Anticommutation bounds for Ising bonds with mixed axes in a field on a 10-site fragment of the face-centred cubic lattice

With Pauli matrices X, Y, Z on 10 sites, H is the sum of
XᵢXⱼ on i–j = 1–4, 2–4, 3–4, 3–7, 4–7, 4–8, 7–8, 7–9, 7–10
2ZᵢZⱼ on i–j = 1–2, 4–6, 5–7, 9–10
YᵢYⱼ on i–j = 3–5, 6–8
−2Zᵢ on every site
Bound its lowest eigenvalue E₀.

Bounds, including those on the stars' eigenvalues, are rounded outwards (lower ones down, upper ones up). Percentages come from the printed bounds.

The 25 terms alone give E₀ ≥ −11×1 − 14×2 = −39. If strings P anticommute in pairs, (Σ cP)² = Σ c². Split H into such groups, and add up their minima:
  X₁X₄ − 2Z₁ ≥ −√5
  X₂X₄ − 2Z₂ ≥ −√5
  X₃X₄ + Y₃Y₅ − 2Z₃ ≥ −√6
  X₃X₇ + 2Z₅Z₇ ≥ −√5
  X₄X₇ − 2Z₄ ≥ −√5
  X₄X₈ + 2Z₄Z₆ + Y₆Y₈ ≥ −√6
  X₇X₈ − 2Z₇ ≥ −√5
  X₇X₉ − 2Z₉ ≥ −√5
  X₇X₁₀ − 2Z₁₀ ≥ −√5
  the 5 terms left, one by one, ≥ −10
So E₀ ≥ −7×√5 − 2×√6 − 5×2 ≥ −30.552.

Halving some terms between two groups does better:
  0.5X₁X₄ + 2Z₁Z₂ ≥ −√4.25
  0.5X₁X₄ − 2Z₁ ≥ −√4.25
  0.5X₂X₄ − 2Z₂ ≥ −√4.25
  0.5X₂X₄ − 2Z₄ ≥ −√4.25
  X₃X₄ + 0.5Y₃Y₅ − 2Z₃ ≥ −√5.25
  X₃X₇ + 2Z₅Z₇ + 0.5Y₃Y₅ ≥ −√5.25
  X₄X₇ − 2Z₇ ≥ −√5
  X₄X₈ + 2Z₄Z₆ + 0.5Y₆Y₈ ≥ −√5.25
  X₇X₈ + 0.5Y₆Y₈ − 2Z₈ ≥ −√5.25
  X₇X₉ − 2Z₉ ≥ −√5
  0.5X₇X₁₀ + 2Z₉Z₁₀ ≥ −√4.25
  0.5X₇X₁₀ − 2Z₁₀ ≥ −√4.25
  −2Z₅ ≥ −2
  −2Z₆ ≥ −2
So E₀ ≥ −6×√4.25 − 4×√5.25 − 2×√5 − 2×2 ≥ −30.007.

Or split H into stars, each with the field on a site and half of each of its bonds. Their lowest eigenvalues are at least −3.042 for {1,2,5,6,9,10}, −2.292 for {3,8} and −3.906 for {4,7}, so E₀ ≥ −30.648.

From above, take a stabilizer state with Z₁ = Z₃ = Z₅ = Z₆ = Z₈ = Z₁₀ = +1 and X₂X₄ = X₄X₇ = X₇X₉ = −1. The other 16 terms average 0, as each anticommutes with one of these (X₁X₄ with Z₁, X₃X₄ with Z₃, X₃X₇ with Z₃, X₄X₈ with Z₈, X₇X₈ with Z₈, X₇X₁₀ with Z₁₀, Z₁Z₂ with X₂X₄, Z₄Z₆ with X₂X₄, …). So E₀ ≤ −6×2 − 3×1 = −15.

Diagonalization certifies −16.34082 ≤ E₀ ≤ −16.34081. Relative to that upper bound, the groups are 84% off, the stars 88% and the stabilizer state 8.2%. A moment bound minimizes ⟨H⟩ requiring only ⟨O†O⟩ ≥ 0, for O in the span of 1 and:
  the 30 single Paulis (55 moments after symmetry): E₀ ≥ −21.017, 29% off
  the 25 terms, knowing only which anticommute (Lovász): E₀ ≥ −29.806, 82% off
  the terms, with their true products (98 moments): E₀ ≥ −16.775, 2.7% off
  + all strings on a site or bond (666 moments, 0.6 s): E₀ ≥ −16.3447, 0.024% off
  + products of touching terms (824 moments, 1 s): E₀ ≥ −16.34162, 0.0050% off
  + products of any two terms (2276 moments, 20 s): E₀ ≥ −16.34083, <0.001% off

Uncertified means of each type of term:
term | Lovász | last relaxation | a ground state
XX | −0.352 | −0.468 | −0.468
ZZ | −0.930 | −0.028 | −0.028
YY | −0.156 | −0.289 | −0.289
Z | 0.944 | 0.566 | 0.566